Concavity between exact solutions for a sextic potential in two dimensions

(a) A particle in two dimensions has H = −∇² + V with V = r⁶/4 + 3r⁴ + 5r² (ħ²/2m = 1). E₀ is its lowest energy with angular momentum ℓ = 1. Enclose E₀ using nearby potentials whose lowest states are known in closed form.
(b) As in (a), with V = r⁶ + 6r⁴ + r².
(c) As in (a), with V = 9r⁶ + 18r⁴ − 15r².

Bounds, including those on roots, are rounded outwards (lower ones down, upper ones up). Gaps and percentages come from the rounded numbers as printed.

(a) Writing ψ = re^(iθ)f(r) makes f a radial function in 4 dimensions, with ∇²f = f″ + 3f′/r and weight r³.

Let λ be the coefficient of r² in V, here 5. The lowest level E(λ) is a minimum of linear functions, so it is concave. With φ = e^(−r⁴/8 − 3r²/2),
  Hφ = [(λ − 6)r² + 12]φ
  H(r²φ) = [(λ − 4)r⁴ + 24r² − 8]φ
  H(r⁴φ) = [(λ − 2)r⁶ + 36r⁴ − 24r²]φ
At λ = 6 − 2N, H keeps polynomials of degree N in r², times φ. The N + 1 eigenfunctions so found have at most N nodes, so they are the lowest.

N = 0, λ = 6: E = 12.

N = 1, λ = 4: the matrix [[12, −8], [−2, 24]] has the characteristic polynomial E² − 36E + 272, with lowest root 18 − 2√13, between 10.7888 and 10.7889.

N = 2, λ = 2: the matrix [[12, −8, 0], [−4, 24, −24], [0, −2, 36]] has the characteristic polynomial E³ − 72E² + 1504E − 8640, with lowest root between 9.4819 and 9.482.

The chord from N = 0 to 1 lies under the curve, so E₀ ≥ (1/2)(12) + (1/2)(10.7888) ≥ 11.3944. The chord from N = 2 to 1, continued, lies over it: E₀ ≤ (3/2)(10.7889) − (1/2)(9.4819) ≤ 11.4424.

A trial state does better. Take f = (1 + r²)φ with φ = e^(−9r²/4), so that f′/φ = −9r³/2 − 5r/2. Averaging over the normalized φ², ⟨rⁿ⁺²⟩/⟨rⁿ⟩ = (n + 4)/9, so ⟨r²⟩ = 4/9, ⟨r⁴⟩ = 8/27, ⟨r⁶⟩ = 64/243, ⟨r⁸⟩ = 640/2187 and ⟨r¹⁰⟩ = 2560/6561. Then
  norm = ⟨r⁴ + 2r² + 1⟩ = 8/27 + 8/9 + 1 = 59/27
  kinetic = ⟨81r⁶/4 + 45r⁴/2 + 25r²/4⟩ = 16/3 + 20/3 + 25/9 = 133/9
  potential = ⟨r¹⁰/4 + 7r⁸/2 + 45r⁶/4 + 13r⁴ + 5r²⟩ = 640/6561 + 2240/2187 + 80/27 + 104/27 + 20/9 = 66652/6561
and E₀ ≤ (133/9 + 66652/6561)/(59/27) < 11.4117.

So 11.3944 ≤ E₀ ≤ 11.4117, a gap of 0.15% of the height above the bottom of the well. Numerically (uncertified) E₀ ≈ 11.40539. On the same scale the lower bound misses it by 0.096%, and the upper bounds 11.4424 and 11.4117 by 0.32% and 0.055%.

(b) Let λ be the coefficient of r² in V, here 1. With φ = e^(−r⁴/4 − 3r²/2),
  Hφ = [(λ − 3)r² + 12]φ
  H(r²φ) = [(λ + 1)r⁴ + 24r² − 8]φ
  H(r⁴φ) = [(λ + 5)r⁶ + 36r⁴ − 24r²]φ
At λ = 3 − 4N, H keeps polynomials of degree N in r², times φ.

N = 0, λ = 3: E = 12.

N = 1, λ = −1: the matrix [[12, −8], [−4, 24]] has the characteristic polynomial E² − 36E + 256, with lowest root 18 − 2√17, between 9.7537 and 9.7538.

N = 2, λ = −5: the matrix [[12, −8, 0], [−8, 24, −24], [0, −4, 36]] has the characteristic polynomial E³ − 72E² + 1424E − 6912, with lowest root between 7.234 and 7.2341.

The chord from N = 0 to 1 lies under the curve, so E₀ ≥ (1/2)(12) + (1/2)(9.7537) ≥ 10.8768. The chord from N = 2 to 1, continued, lies over it: E₀ ≤ (3/2)(9.7538) − (1/2)(7.234) ≤ 11.0137.

A trial state does better. Take f = (1 + 3r²/2)φ with φ = e^(−5r²/2), so that f′/φ = −15r³/2 − 2r. Averaging over the normalized φ², ⟨rⁿ⁺²⟩/⟨rⁿ⟩ = (n + 4)/10, so ⟨r²⟩ = 2/5, ⟨r⁴⟩ = 6/25, ⟨r⁶⟩ = 24/125, ⟨r⁸⟩ = 24/125 and ⟨r¹⁰⟩ = 144/625. Then
  norm = ⟨9r⁴/4 + 3r² + 1⟩ = 27/50 + 6/5 + 1 = 137/50
  kinetic = ⟨225r⁶/4 + 30r⁴ + 4r²⟩ = 54/5 + 36/5 + 8/5 = 98/5
  potential = ⟨9r¹⁰/4 + 33r⁸/2 + 85r⁶/4 + 9r⁴ + r²⟩ = 324/625 + 396/125 + 102/25 + 54/25 + 2/5 = 6454/625
and E₀ ≤ (98/5 + 6454/625)/(137/50) = 37408/3425 < 10.9221.

So 10.8768 ≤ E₀ ≤ 10.9221, a gap of 0.42% of the height above the bottom of the well. Numerically (uncertified) E₀ ≈ 10.90723. On the same scale the lower bound misses it by 0.28%, and the upper bounds 11.0137 and 10.9221 by 0.98% and 0.14%.

(c) Let λ be the coefficient of r² in V, here −15. With φ = e^(−3r⁴/4 − 3r²/2),
  Hφ = [(λ + 9)r² + 12]φ
  H(r²φ) = [(λ + 21)r⁴ + 24r² − 8]φ
  H(r⁴φ) = [(λ + 33)r⁶ + 36r⁴ − 24r²]φ
At λ = −12N − 9, H keeps polynomials of degree N in r², times φ.

N = 0, λ = −9: E = 12.

N = 1, λ = −21: the matrix [[12, −8], [−12, 24]] has the characteristic polynomial E² − 36E + 192, with lowest root 18 − 2√33, between 6.5108 and 6.5109.

N = 2, λ = −33: the matrix [[12, −8, 0], [−24, 24, −24], [0, −12, 36]] has the characteristic polynomial E(E² − 72E + 1104), with lowest root 0.

The chord from N = 0 to 1 lies under the curve, so E₀ ≥ (1/2)(12) + (1/2)(6.5108) ≥ 9.2554. The chord from N = 2 to 1, continued, lies over it: E₀ ≤ (3/2)(6.5109) ≤ 9.7664.

A trial state does better. Take f = (1 + 7r²/2)φ with φ = e^(−7r²/2), so that f′/φ = −49r³/2. Averaging over the normalized φ², ⟨rⁿ⁺²⟩/⟨rⁿ⟩ = (n + 4)/14, so ⟨r²⟩ = 2/7, ⟨r⁴⟩ = 6/49, ⟨r⁶⟩ = 24/343, ⟨r⁸⟩ = 120/2401 and ⟨r¹⁰⟩ = 720/16807. Then
  norm = ⟨49r⁴/4 + 7r² + 1⟩ = 3/2 + 2 + 1 = 9/2
  kinetic = ⟨2401r⁶/4⟩ = 42
  potential = ⟨441r¹⁰/4 + 567r⁸/2 − 195r⁶/4 − 87r⁴ − 15r²⟩ = 1620/343 + 4860/343 − 1170/343 − 522/49 − 30/7 = 186/343
and E₀ ≤ (42 + 186/343)/(9/2) = 9728/1029 < 9.4539.

So 9.2554 ≤ E₀ ≤ 9.4539, a gap of 1.7% of the height above the bottom of the well (12.0). Numerically (uncertified) E₀ ≈ 9.36753. On the same scale the lower bound misses it by 0.93%, and the upper bounds 9.7664 and 9.4539 by 3.3% and 0.72%.